Magnetization steps of spins 1/2 on a gyroelongated pentagonal pyramid

All 11 sites have spin s = 1/2. H = Σ J Sᵢ·Sⱼ over 25 bonds:
J = 2 on 1–6, 1–7, 2–7, 2–8, 3–8, 3–9, 4–9, 4–10, 5–6, 5–10, 6–7, 6–10, 7–8, 8–9, 9–10
J = 1 on 1–2, 1–5, 1–11, 2–3, 2–11, 3–4, 3–11, 4–5, 4–11, 5–11
Bound the lowest energy E(S) of each total spin. With M the total Sᶻ, which M are provably the ground state's in H − hM?

Bounds on E(S) are rounded outwards (lower ones down, upper ones up), and the largest ε is rounded up. Gaps, steps and percentages come from the printed numbers.

The polarized state has E(11/2) = 10×0.25 + 15×0.5 = 10. A magnon Σ uᵢS⁻ᵢ lowers this by ε if εuᵢ = Σⱼ J sⱼ(uᵢ − uⱼ). Here Σⱼ J sⱼ is 3.5 on {1…5}, 4 on {6…10} and 2.5 on {11}, which leads to ε(ε² − 7ε + 11)(ε⁴ − (33/2)ε³ + (389/4)ε² − (951/4)ε + 779/4)² = 0. The largest ε is the top root of ε⁴ − (33/2)ε³ + (389/4)ε² − (951/4)ε + 779/4, just under 5.8638 (2-fold). Magnons are bosons whose hard cores and SᶻSᶻ repulsion (J > 0) only raise the energy, so E(11/2 − k) ≥ 10 − 5.8638k, and ε is the saturation field.

For S = 7/2, split H − 6M into solvable pieces, whose minima add up to a lower bound. S(A) sums the spins on the sites A, and a ⊗ b → c gives the sizes of two spins and of their sum. M′ is a piece's own M:
  S₁·S₂ − M′ is least at 1/2 ⊗ 1/2 → 0: −0.75 − 1×0 = −0.75; likewise S₁·S₅, S₂·S₃, S₃·S₄ and S₄·S₅
  S₁·S₁₁ − M′ is least at 1/2 ⊗ 1/2 → 0: −0.75 − 1×0 = −0.75; likewise S₂·S₁₁, S₃·S₁₁, S₄·S₁₁ and S₅·S₁₁
  S(1,6,7)² − 3M′ is least at spin 1/2: 0.75 − 3×(1/2) = −0.75; likewise S(2,7,8)², S(3,8,9)², S(4,9,10)² and S(5,6,10)²
The pieces' fields total 3 + 3×1 = 6 on 1…5; 2×3 = 6 on 6…10; 5×1 = 5 on 11. The field missing on single spins costs at most 1×(1/2) = 0.5. Subtract the squares' s(s+1) terms, 11.25. The sum is −5×0.75 − 5×0.75 − 5×0.75 − 0.5 − 11.25 = −23, so at M = S, E(S) ≥ −23 + 6S.

A moment bound minimizes ⟨H⟩ requiring only ⟨O†O⟩ ≥ 0 for spin polynomials O of a given degree (at degree 3, scalars and vectors on connected sites), and that S² acts as S(S+1) in the moments used. From degree 2 it also uses two facts about a sector's lowest state: ⟨[H, Sᵢ·Sⱼ×Sₖ]⟩ = 0, and ⟨[O, [H, O]]⟩ ≥ 0 for O = Σ c Sᵢ·Sⱼ. At S = 7/2 the sizes are 9 (<0.1 s), 123 (0.1 s) and 755 (1 s) moments. Certified bounds on E(S), with the pieces retuned for each S:
S | multiplets | magnons ≥ | pieces ≥ | degree 1 ≥ | degree 2 ≥ | degree 3 ≥ | trial ≤
9/2 | 10 | 4.136 | 4.000 | −3.098 | 3.941 | 4.136 | 4.137
7/2 | 44 | −1.728 | −2.000 | −7.289 | −1.331 | −1.110 | −1.073
5/2 | 110 | −7.592 | −7.500 | −10.503 | −5.028 | −4.828 | −4.633
3/2 | 165 | −13.456 | −10.625 | −12.769 | −7.474 | −7.231 | −6.880
1/2 | 132 | −19.319 | −10.625 | −14.089 | −8.826 | −8.606 | −8.453

Relative to the spectrum's width, about 10 + 8.453 = 18.453, the worst gaps to the trial energies are 59% for magnons (at S = 1/2), 20% for pieces (at S = 3/2), 39% for degree 1 (at S = 9/2), 3.2% for degree 2 (at S = 3/2) and 1.9% for degree 3 (at S = 3/2).

M = S is lowest wherever its trial energy − hS is below the lower bound − hS′ of every other spin S′. That proves these steps below saturation:
  M = 1/2 between h = 0 and −7.231 + 8.453 = 1.222
  M = 3/2 between h = −6.88 + 8.606 = 1.726 and −4.828 + 6.88 = 2.052
  M = 5/2 between h = −4.633 + 7.231 = 2.598 and −1.11 + 4.633 = 3.523
  M = 7/2 between h = −1.073 + 4.828 = 3.755 and 4.136 + 1.073 = 5.209
  M = 9/2 between h = 4.137 + 1.11 = 5.247 and 10 − 4.137 = 5.863
The widest of these, at 7/11 of the full M, spans 25% of the saturation field.